Raising a lower bound with cutting planes, one fixed square at a time: 4 electrons in 3 orbitals of nitrous oxide with its N1–N2 bond stretched to 1.55 Å

Nitrous oxide (N₂O, SMILES [N-]=[N+]=O, with its heavy atoms numbered from the left), with its N1–N2 bond stretched from 1.11 to 1.55 Å. Bond lengths in Å: N2–O 1.15. We keep 4 electrons in 3 atom-centred combinations of RHF/6-31G orbitals, and freeze the other 18. They are 1 = p(N1), 2 = p(N2), 3 = p(O).

Let a_p and b_p remove an up and a down electron from orbital p, and E_pq = a_p†a_q + b_p†b_q. Then H = Σ h_pq E_pq + ½ Σ (pq|rs) (E_pq E_rs − δ_qr E_ps) is defined by these rounded integrals, with h_pq = h_qp and (pq|rs) = (qp|rs) = (rs|pq). Any others are set to zero. That can drop small repulsion integrals, apart from their mean field, which we add to h. With that and the rounding, this H is only a model of the active space. Energies are in millihartree.
h11 = −1382, h22 = −1750, h33 = −1805, h12 = −58, h13 = 6, h23 = −171
(11|11) = 685, (11|22) = 315, (11|33) = 191, (22|22) = 757, (22|33) = 388, (33|33) = 830
(12|12) = 4, (23|23) = 4
(11|12) = −10, (11|13) = 10, (11|23) = −5, (22|12) = −19, (22|23) = −3, (33|12) = −9, (33|13) = 7, (33|23) = −8

E₀ is the lowest energy of this finite-basis H for 4 electrons with total spin 0. ⟨H⟩ is linear in the moments γ_pq = ⟨E_pq⟩ and Γ(pq|rs) = ⟨E_pq E_rs⟩ − δ_qr γ_ps, the spin-free one- and two-electron reduced density matrices (RDMs). As H is real, we can take the state to be real, with γ_pq = γ_qp and Γ(pq|rs) = Γ(rs|pq) = Γ(qp|sr). Minimizing ⟨H⟩ over all values of the moments that meet a chosen set of necessary conditions is a semidefinite program, and gives a lower bound (the variational 2-RDM method, or bootstrap).

Our operators are the excitations E_pq, the triplet excitations M_pq = √6 b_p†a_q, the singlet pairs S_pq = b_q a_p + b_p a_q, the triplet pairs T_pq = √6 a_q a_p, the hole pairs S† and T†, and c_p = √2 a_p and c†. The square roots only clear fractions. Averaging a state over all directions of its spin leaves γ and Γ unchanged, so we always do so, for trial states too. Then γ and Γ determine the averages of our operators' products. Normal ordering gives
⟨E_pq†E_rs⟩ = δ_pr γ_qs + Γ(qp|rs)
⟨M_pq†M_rs⟩ = 3δ_pr γ_qs − Γ(qp|rs) − 2Γ(qs|rp)
⟨S_pq†S_rs⟩ = Γ(pr|qs) + Γ(ps|qr)
⟨T_pq†T_rs⟩ = Γ(pr|qs) − Γ(ps|qr)
⟨c_p†c_q⟩ = γ_pq
For holes, add 2δ_pq w_rs + 2δ_rs w_pq − δ_ps w_rq − δ_rq w_ps to each Γ(pq|rs), where w = δ − γ.

The N-representability conditions that we impose are:
- Sum rules, two for the number of electrons and one for the total spin: R = Σ γ_pp − 4, R_pq = Σ_r Γ(pq|rr) − 3γ_pq and V_pq = Σ_r Γ(pr|rq) are zero.
- Box bounds: 0 ≤ γ_pp ≤ 2, 0 ≤ Γ(pp|qq) ≤ 4, and any other γ is within ±1 and Γ within ±2.
- ⟨A†A⟩ ≥ 0 for each single operator A above.
- The square O†O has ⟨O†O⟩ ≥ 0 for every real combination O of the operators in a chosen basis, so that their moment matrix ⟨A†B⟩ is positive semidefinite. It has a block for each type of operator, and the constant 1 counts as type E. Complete blocks give the P (S, T), Q (S†, T†) and G (E, M) conditions. With only two holes, Q alone would already be exact.

This H is small enough to diagonalize, so we do that first. To make a trial state, we take the main kets of the exact lowest state, and optimize and round their amplitudes. This trial state, which we don't normalize, gives an upper bound. In its kets, pq creates the singlet pair a_p†b_q† + a_q†b_p†, and pp creates a_p†b_p†.
ψ = 20|12 33⟩ − 15|13 22⟩ + 13|11 33⟩ + 12|11 23⟩ + 6|22 33⟩ + 4|11 22⟩
Its energy is U ≈ −4677.570, and its correlation energy, counted from the determinant of its most occupied natural orbitals, is 65. The orbitals hold 1.25, 1.19 and 1.56 electrons. By the gap we mean U minus the lower bound, and by a gain or loss a rise or fall of the lower bound. We also solve with complete blocks beforehand, and use that bound and E₀ to judge our progress and decide when to stop.

We start with an empty basis. The bound is then −5105.

Instead of enlarging the basis, we now add cutting planes: single conditions ⟨O†O⟩ ≥ 0, in which O has up to 3 terms with fixed coefficients. The problem is then a linear program. The most violated cut on a few operators is the lowest eigenvector of their moment matrix at the minimizer. We also try 1 − θ times that matrix plus θ times the trial state's, which favours an O that nearly annihilates ψ. The eigenvectors are scaled and rounded to integers.

If the square averages to −v at the minimizer and to s in ψ, then moving the minimizer a fraction v/(v + s) of the way to ψ satisfies the cut. So its gain has the ceiling gap × v/(v + s). At each step we search all the operators, in the basis or not, for small sets that give a violated cut, and shortlist up to ten by cheap estimates that use ψ. We make their cuts for θ = 0, 0.5, 0.8 and 0.95, and discard any that the minimizer satisfies. We try the rest by solving again, and keep the best. Those that we show or work through are picked afterwards: the winner, and a random sample that favours cuts from the same set. Choices are made before rounding, and ties or very near ties are broken arbitrarily. Gains, losses and computed bounds follow from the rounded gaps, so a very small gain or loss shows as zero. Moments, matrix entries, weights and other diagnostics are each rounded from unrounded values, so they can disagree in the last digits, or show as zero when small. Numbers are computed in floating point unless they are called proved. Proved bounds are rounded outwards, and the windows between them come from the printed numbers, as do percentages. By the minimizer we mean the optimal moments, taken near their analytic centre if they aren't unique.

Steps 1 to 8, showing only what we keep:
step | gap | θ | O | ⟨O†O⟩ | in ψ | ceiling | gain
1 | 427 | 0.5 | 3 c3† + 2 c2† | −8.0 | 0.31 | 411 | 178
2 | 249.2 | 0 | c1† + c2† | −1.0 | 0.29 | 193 | 65.8
3 | 183.4 | 0.8 | 3 M12 + 2 M22 | −60 | 3.2 | 174 | 30.0
4 | 153.4 | 0.8 | 3 E32 − 2 E12 | −16 | 1.6 | 139 | 18.3
5 | 135.1 | 0.95 | 4 E32 − 2 E33 + E23 | −40 | 2.4 | 127 | 19.8
6 | 115.3 | 0 | S13† − S33† | −8.9 | 0.28 | 112 | 11.7
7 | 103.6 | 0 | S11† + S22† | −8.0 | 0.82 | 94 | 8.0
8 | 95.6 | 0 | S12† + S22† | −0.67 | 0.11 | 82 | 6.7

The dual solution is a certificate: it writes ⟨H⟩ as the bound plus nonnegative terms, such as weighted squares. A term's slack is its value in ψ, so the slacks add up to the gap and show where the bound, or ψ, falls short. In a tight certificate, an operator's square can therefore have a large weight only if the operator nearly annihilates ψ. A certificate's split into squares isn't unique, so squares that we quote in different places can come from different splits.

Step 9. The gap is 88.9. We try 16 cuts, and show 8.
The minimizer has γ13 = −1 (−0.44 in ψ; coefficient 12 in ⟨H⟩, counting every term with this moment) and γ33 = 1 (1.56 in ψ). For A = c3, B = c1 and C = c2,
⟨A†A⟩ = γ33 = 1
⟨A†B⟩ = γ13 = −1, ⟨B†B⟩ = γ11 = 1.60
⟨A†C⟩ = γ23 = 0.95, ⟨B†C⟩ = γ12 = 0.5, ⟨C†C⟩ = γ22 = 1.40
In ψ, these entries are 1.56; −0.443, 1.25; 0.57, 0.64, 1.19.
θ | O | ⟨O†O⟩ | in ψ | ceiling | gain
0 | 3A + 2B − 2C | −6.4 | 6.5 | 44 | 1.0
0.5 | B − C + A | −0.90 | 0.69 | 50 | 2.5
0.95 | 3B − 3C + 2A | −1.4 | 4.5 | 21.1 | 0.7
0.5 | E13 + E23 | −2.0 | 0.30 | 77 | 2.0
0.95 | M31 − M32 | −6.0 | 0.14 | 87 | 2.0
0 | S13† + S23† | −4.0 | 0.02 | 88 | 2.0
0.95 | 4 T12 − 3 T13 | −4.2 | 1.6 | 64 | 4.0
0.5 | c2† + c3† | −0.30 | 0.10 | 67 | 1.0
We keep the square of 4 T12 − 3 T13. To see why T12 and T13 go together, note that T12|13 22⟩ = −T13|12 33⟩. These kets have amplitudes −15 and 20 in ψ, so they cancel in T12 − 0.75 T13. Its square averages to 0.10 in ψ, against 1.3 for T12 alone.

Step 10. The gap is 84.9. We try 15 cuts, and show 6.
Terms with most slack, taking at most one from each block: the square of S22† with weight 46 has 18; the square of M12 + 0.67 M22 with weight 40 has 14; the square of S11† with weight 118 has 10.
The minimizer has Γ(11|23) = 2 (0.81 in ψ; coefficient −10 in ⟨H⟩). For A = E11 and B = E23,
⟨A†A⟩ = γ11 + Γ(11|11) = 1
⟨A†B⟩ = Γ(11|23) = 2, ⟨B†B⟩ = γ33 + Γ(23|32) = 0.60
In ψ, these entries are 1.79; 0.805, 0.974.
θ | O | ⟨O†O⟩ | in ψ | ceiling | gain
0 | A − B | −2.4 | 1.2 | 57 | 4.8
0.8 | 3B − 2A | −15 | 6.3 | 60 | 4.8
0.95 | 2B − A | −4.6 | 2.5 | 55 | 4.6
0.5 | 3 E32 − 2 E11 | −16 | 2.9 | 72 | 5.4
0 | M12 + M13 − M33 | −14 | 2.2 | 73 | 5.8
0 | 2 S22† + S12† | −1.2 | 0.08 | 80 | 13.3
We keep the square of 2 S22† + S12†. The operator S12† + S22† puts an electron into the bonding combination of p(N1) and p(N2), φ1 + φ2 (where φ_p is orbital p), which already holds 1.86 electrons. So its square averages to only 0.11 in ψ, against 0.91 for S12† alone.

Step 11. The gap is 71.6. We try 16 cuts, and show 6.
The minimizer has Γ(11|23) = 2 (0.81 in ψ; coefficient −10 in ⟨H⟩) and Γ(13|31) = 0.25 (−0.55 in ψ; coefficient 0 in ⟨H⟩). For A = T13 and B = T12,
⟨A†A⟩ = Γ(11|33) − Γ(13|31) = 1.125
⟨A†B⟩ = Γ(11|23) − Γ(12|31) = 1.672, ⟨B†B⟩ = Γ(11|22) − Γ(12|21) = 1.875
In ψ, these entries are 2.432; 1.719, 1.313.
θ | O | ⟨O†O⟩ | in ψ | ceiling | gain
0 | 4A − 3B | −5.3 | 9.5 | 25.6 | 4.9
0.5 | B − A | −0.34 | 0.31 | 37 | 7.9
0.8 | 5B − 4A | −2.0 | 3.0 | 28.6 | 5.8
0.95 | 3 M31 + 2 M21 | −52 | 0.8 | 71 | 5.1
0.95 | 3 M31 − 2 M32 | −40 | 0.8 | 70 | 2.2
0.5 | c2† + c3† | −0.11 | 0.10 | 38 | 7.9
We keep the square of T12 − T13.

Step 12. The gap is 63.7. We try 15 cuts, and show 5.
The minimizer has Γ(11|23) = 2 (0.81 in ψ; coefficient −10 in ⟨H⟩) and Γ(12|31) = 0.38 (−0.91 in ψ; coefficient 0 in ⟨H⟩). For A = M21 and B = M31,
⟨A†A⟩ = 3γ11 − 2Γ(11|22) − Γ(12|21) = 0.46
⟨A†B⟩ = −2Γ(11|23) − Γ(12|31) = −4.38, ⟨B†B⟩ = 3γ11 − 2Γ(11|33) − Γ(13|31) = 0
In ψ, these entries are 1.07; −0.70, 0.55.
θ | O | ⟨O†O⟩ | in ψ | ceiling | gain
0 | A + B | −8.3 | 0.22 | 62 | 5.5
0.95 | 3B + 2A | −51 | 0.8 | 63 | 5.6
0.5 | 3 E32 − 2 E11 | −15 | 2.9 | 53 | 4.9
0.8 | 3 M21 + 2 M11 | −39 | 0.1 | 64 | 2.1
0.8 | 2 M12 − 2 M33 + M13 | −37 | 4.8 | 56 | 3.0
We keep the square of 3 M31 + 2 M21. The operator M21 + 1.4 M31 puts an electron into the bonding combination of p(N2) and p(O), φ2 + 1.4φ3, which already holds 1.98 electrons. So its square averages to only 0.19 in ψ, against 1.1 for M21 alone.

Step 13. The gap is 58.1. We try 8 cuts, and show 6.
Terms with most slack: the square of M12 + 0.67 M22 with weight 41 has 14; the square of S11† with weight 113 has 9.
The minimizer has Γ(11|12) = 1.5 (0.50 in ψ; coefficient −20 in ⟨H⟩). For A = M11 and B = M21,
⟨A†A⟩ = 3γ11 − 3Γ(11|11) = 2.77
⟨A†B⟩ = −3Γ(11|12) = −4.5, ⟨B†B⟩ = 3γ11 − 2Γ(11|22) − Γ(12|21) = 0.46
In ψ, these entries are 2.13; −1.50, 1.068.
θ | O | ⟨O†O⟩ | in ψ | ceiling | gain
0 | A + B | −5.8 | 0.20 | 56 | 1.9
0.5 | 3B + 2A | −39 | 0.1 | 58 | 2.2
0.8 | E13 + E23 | −2.0 | 0.30 | 51 | 2.0
0.8 | M31 − M32 | −6.0 | 0.14 | 57 | 2.0
0.95 | S11 − S12 | −4.3 | 0.42 | 53 | 2.2
0.95 | 4 S23† + 3 S13† | −51 | <0.1 | 58 | 2.1
We keep the square of 3 M21 + 2 M11. The operator M11 + M21 puts an electron into the bonding combination of p(N1) and p(N2), φ1 + φ2, which already holds 1.86 electrons. So its square averages to only 0.20 in ψ, against 2.1 for M11 alone.

Step 14. The gap is 55.9. We try 10 cuts, and show 5.
The minimizer has γ13 = −0.94 (−0.44 in ψ; coefficient 12 in ⟨H⟩) and Γ(11|13) = −0.10 (−0.34 in ψ; coefficient 20 in ⟨H⟩). For A = S11† and B = S13†,
⟨A†A⟩ = 4 − 4γ11 + 2Γ(11|11) = 0
⟨A†B⟩ = −2γ13 + 2Γ(11|13) = 1.667, ⟨B†B⟩ = 2 − γ11 − γ33 + Γ(11|33) + Γ(13|31) = 0.92
In ψ, these entries are 0.082; 0.205, 0.51.
θ | O | ⟨O†O⟩ | in ψ | ceiling | gain
0 | A − B | −2.4 | 0.18 | 52 | 1.8
0.5 | 3A − 2B | −16 | 0.3 | 55 | 2.0
0.8 | 2A − B | −5.7 | 0.02 | 56 | 2.1
0 | 7 T12 − 6 T13 | −1.4 | 7.5 | 8.8 | 1.6
0 | 3 T12 − 2 T23 | −10 | 4.9 | 38 | 1.6
We keep the square of 2 S11† − S13†. Note that S11†|22 33⟩ = −S13†|13 22⟩. These kets have amplitudes 6 and −15 in ψ, so they cancel in S11† − 0.4 S13†. Its square averages to 0 in ψ, against 0.082 for S11† alone.

Step 15. The gap is 53.8. We try 12 cuts, and show 4.
The minimizer has γ11 = 1.08 (1.25 in ψ) and Γ(13|31) = −0.15 (−0.55 in ψ; coefficient 0 in ⟨H⟩). For A = M31 and B = M11,
⟨A†A⟩ = 3γ11 − 2Γ(11|33) − Γ(13|31) = 0
⟨A†B⟩ = −3Γ(11|13) = 1.38, ⟨B†B⟩ = 3γ11 − 3Γ(11|11) = 2.77
In ψ, these entries are 0.546; 1.023, 2.13.
θ | O | ⟨O†O⟩ | in ψ | ceiling | gain
0 | 2A − B | −2.8 | 0.22 | 50 | 3.5
0.95 | 6 M11 + 5 M21 − 5 M31 | −40 | 0.4 | 53 | 0.5
0.5 | 4 M12 + 3 M22 | −1.4 | 6.4 | 9.7 | 2.2
0 | 7 c3† + 6 c2† | −0.46 | 2.5 | 8.4 | 1.7
We keep the square of 2 M31 − M11. The operator M11 − 1.4 M31 puts an electron into the combination of orbitals φ1 − 1.4φ3, which already holds 1.88 electrons. So its square averages to only 0.34 in ψ, against 2.1 for M11 alone.

Step 16. The gap is 50.3. We try 14 cuts, and show 5.
The minimizer has Γ(12|23) = 0.91 (0.72 in ψ; coefficient 0 in ⟨H⟩) and Γ(13|22) = −0.45 (−0.61 in ψ; coefficient 0 in ⟨H⟩). For A = S12† and B = S23†,
⟨A†A⟩ = 2 − γ11 − γ22 + Γ(11|22) + Γ(12|21) = 0.73
⟨A†B⟩ = −γ13 + Γ(12|23) + Γ(13|22) = 0.91, ⟨B†B⟩ = 2 − γ22 − γ33 + Γ(22|33) + Γ(23|32) = 0.364
In ψ, these entries are 0.9096; 0.5458, 0.3275.
θ | O | ⟨O†O⟩ | in ψ | ceiling | gain
0 | A − B | −0.73 | 0.15 | 42 | 2.3
0.5 | 3B − 2A | −4.7 | 0.04 | 50 | 1.7
0.95 | 5B − 3A | −12 | 0 | 50 | 1.0
0.95 | 5 M22 + 5 M32 + 3 M12 | −30 | 0.3 | 50 | 0.0
0 | 7 T12 − 6 T13 | −1.6 | 7.5 | 8.8 | 1.9
We keep the square of S12† − S23†. The operator S23† − 0.7 S12† puts an electron into the combination of orbitals φ3 − 0.7φ1, which already holds 1.88 electrons. So its square averages to only 0.0091 in ψ, against 0.33 for S23† alone.

Step 17. The gap is 48.0. We try 17 cuts, and show 5.
The minimizer has Γ(11|23) = 1.08 (0.81 in ψ; coefficient −10 in ⟨H⟩) and Γ(12|31) = −1.00 (−0.91 in ψ; coefficient 0 in ⟨H⟩). For A = T12 and B = T13,
⟨A†A⟩ = Γ(11|22) − Γ(12|21) = 1.784
⟨A†B⟩ = Γ(11|23) − Γ(12|31) = 2.081, ⟨B†B⟩ = Γ(11|33) − Γ(13|31) = 2.378
In ψ, these entries are 1.313; 1.719, 2.432.
θ | O | ⟨O†O⟩ | in ψ | ceiling | gain
0 | 7A − 6B | −1.8 | 7.5 | 9.3 | 1.9
0.5 | 5A − 4B | −0.59 | 3.0 | 7.9 | 1.5
0.5 | 3 S11† − S13† | −0.29 | 0.020 | 45 | 0.6
0 | 2 S33† − S13† | −0.58 | 0.11 | 40 | 0.2
0.5 | 5 c3† + 4 c2† | −0.20 | 1.0 | 8.0 | 1.5
We keep the square of 7 T12 − 6 T13.

Step 18. The gap is 46.1. We try 18 cuts, and show 5.
The minimizer has Γ(12|12) = −0.09 (0.09 in ψ; coefficient 4 in ⟨H⟩) and Γ(11|22) = 1.45 (1.33 in ψ). For A = M12, B = M22 and C = M21,
⟨A†A⟩ = 3γ22 − 2Γ(11|22) − Γ(12|21) = 0.73
⟨A†B⟩ = −3Γ(12|22) = −1.212, ⟨B†B⟩ = 3γ22 − 3Γ(22|22) = 2
⟨A†C⟩ = −3Γ(12|12) = 0.27, ⟨B†C⟩ = 3γ12 − 3Γ(12|22) = 0.82, ⟨C†C⟩ = 3γ11 − 2Γ(11|22) − Γ(12|21) = 1.45
In ψ, these entries are 0.89; −1.023, 1.86; −0.266, 0.89, 1.07.
θ | O | ⟨O†O⟩ | in ψ | ceiling | gain
0 | 4A + 3B − 2C | −7.8 | 4.3 | 30 | 0.7
0.95 | 3A + 3B − 2C | −4.5 | 3.1 | 27.3 | 0.5
0.8 | S11† + S12† + S22† | −0.81 | 0.002 | 46 | 0.8
0.95 | 14 S22† + 9 S12† | −7.3 | 0.01 | 46 | 1.0
0 | 2 S22† + 2 S23† + S13† | −3.1 | 0.66 | 38 | 0.0
We keep the square of 14 S22† + 9 S12†. Note that S22†|11 33⟩ = −S12†|12 33⟩. These kets have amplitudes 13 and 20 in ψ, so they cancel in S22† + 0.65 S12†. Its square averages to 0 in ψ, against 0.38 for S22† alone.

Step 19. The gap is 45.1. We try 17 cuts, and show 6.
The minimizer has γ11 = 1.38 (1.25 in ψ). For A = S11† and B = S13†,
⟨A†A⟩ = 4 − 4γ11 + 2Γ(11|11) = 0
⟨A†B⟩ = −2γ13 + 2Γ(11|13) = 0.1132, ⟨B†B⟩ = 2 − γ11 − γ33 + Γ(11|33) + Γ(13|31) = 0.453
In ψ, these entries are 0.08186; 0.20466, 0.5117.
θ | O | ⟨O†O⟩ | in ψ | ceiling | gain
0 | 4A − B | −0.45 | 0.18 | 32 | 0.7
0.5 | 3A − B | −0.23 | 0.020 | 41 | 0.4
0.8 | 8A − 3B | −1.4 | 0.02 | 44 | 0.3
0.95 | 5A − 2B | −0.45 | 0 | 45 | 0.3
0.95 | 11 M33 + 8 M23 − 2 M12 | −71 | 0.6 | 45 | 0.0
0.95 | 7 S33† − 2 S13† | −4.5 | 0.01 | 45 | 0.1
We keep the square of 4 S11† − S13†.

Steps 20 to 24, showing only what we keep:
step | gap | θ | O | ⟨O†O⟩ | in ψ | ceiling | gain
20 | 44.4 | 0.95 | 7 S33† − 2 S13† | −4.5 | 0.01 | 44 | 0.5
21 | 43.9 | 0.95 | 6 T12 − 5 T13 + T23 | −4.9 | 4.0 | 24.2 | 1.9
22 | 42.0 | 0.5 | 7 S22† + 3 S12† | −1.3 | 2.2 | 15.6 | 1.5
23 | 40.5 | 0 | 6 S33† − S13† | −0.25 | 0.18 | 23.5 | 0.6
24 | 39.9 | 0 | 2 M12 + M22 | −0.32 | 1.3 | 7.9 | 0.9

With 24 cuts, the bound is −4716.6 and the gap is 39.0. We stop here to keep the program small. These are the cuts' weights in the final certificate, and what each is now worth:
step | gain when added | weight now | loss if removed now
1 | 178 | 0 | 0.0
2 | 65.8 | 0 | 0.0
3 | 30.0 | 3.4 | 3.2
4 | 18.3 | 0 | 0.0
5 | 19.8 | 0.50 | 21.7
6 | 11.7 | 0 | 0.0
7 | 8.0 | 1.0 | 7.9
8 | 6.7 | 0 | 0.0
9 | 4.0 | 1.8 | 0.6
10 | 13.3 | 0 | 0.0
11 | 7.9 | 0 | 0.0
12 | 5.6 | 0.11 | 4.7
13 | 2.2 | 0.056 | 2.2
14 | 2.1 | 0 | 0.0
15 | 3.5 | 0 | 0.0
16 | 2.3 | 22 | 7.2
17 | 1.9 | 0.083 | 0.2
18 | 1.0 | 0 | 0.0
19 | 0.7 | 4.2 | 2.0
20 | 0.5 | 0 | 0.0
21 | 1.9 | 1.1 | 4.8
22 | 1.5 | 1.6 | 2.3
23 | 0.6 | 3.1 | 1.1
24 | 0.9 | 2.8 | 0.9
Putting the cuts' terms into the basis instead (21 more operators), so that the solver can choose the coefficients, leaves a gap of 0.229.

For comparison, we can always take the most violated cut that we find, with θ = 0. To offset the factors √6, we divide the violations in blocks M, T and T† by 3 before comparing them. That gives these cuts and gaps: S11† + S22† + S23† → 419; 2 S11† − 2 S23† + S12† → 408; S11† − S22† − S33† → 400; 2 S11† − S22† + S33† → 390; 2 S22 − S12 − S23 → 360; 2 S11 − S12 + S13 → 329; S11† − S13† − S33† → 298.1; S11† + S22† + S33† → 287.3; S12† + S22† + S23† → 265.5; 3 E31 + 2 E21 − 2 E22 → 253.8. After as many cuts, the search above had 71.6.

Completing every block, which gives all of P, Q and G, would leave a gap of 0.229. Adding the T1 and T2 conditions as well, ⟨O†O + OO†⟩ ≥ 0 for every cubic O, would leave 0.229.

For a proof in whole numbers, we take the conditions that we chose, and leave out operators or split blocks wherever that loses little. We then search for whole numbers near their sum-of-squares certificate for 20⟨H⟩, by lattice reduction and simulated annealing, having found nothing good enough for 2⟨H⟩, 4⟨H⟩ or 10⟨H⟩.

Single squares, with |O|² = O†O: 10|4 E32 − 2 E33 + E23|² + 6|3 M12 + 2 M22|² + |3 M21 + 2 M11|² + 3|3 M31 + 2 M21|² + 197|2 M12 + M22|² + 405|S33†|² + 233|S22†|² + 377|S11†|² + 20|S11† + S22†|² + 580|S12† − S23†|² + 120|4 S11† − S13†|² + 26|7 S22† + 3 S12†|² + 85|6 S33† − S13†|² + 39|6 T12 − 5 T13 + T23|²
Sum rules: −15466 R + 681 R11 + 30 R12 + 1628 R13 + 5127 R22 + 2212 R23 + 2013 R33 + 1480 V11 − 394 V12 + 692 V13 + 52 V22 − 2332 V23 − 683 V33
Subtract the averages of all these from 20⟨H⟩. For example, these coefficients of 20⟨H⟩ split as follows:
γ12: −2320 = −2184 (single squares) − 90 (sum rules) − 46 (remainder)
γ23: −6840 = −160 (single squares) − 6636 (sum rules) − 44 (remainder)
Γ(11|12): −400 = −36 (single squares) − 364 (sum rules)
Γ(11|23): −200 = −2412 (single squares) + 2212 (sum rules)
Γ(12|22): −760 = −396 (single squares) − 364 (sum rules)
Γ(12|33): −360 = −390 (single squares) + 30 (sum rules)
Γ(23|33): −320 = −200 (single squares) − 120 (sum rules)
The remainder is −94298 − 46γ12 + 4γ13 − 44γ23 + 67Γ(11|11) + Γ(12|21) + 28Γ(12|31) + 4Γ(13|32) + Γ(22|33), which by the box bounds is at least −94458.
So E₀ ≥ −94458/20. The computed bound was −4716.6, so this shorter proof gives up 6.3.

With the trial state, we have proved −4722.9 ≤ E₀ ≤ −4677.5, a window of 45.4, or 70% of ψ's correlation energy. Our earlier diagonalization gave E₀ ≈ −4677.8, so the lower bound is off by 45.1 and the upper by 0.3.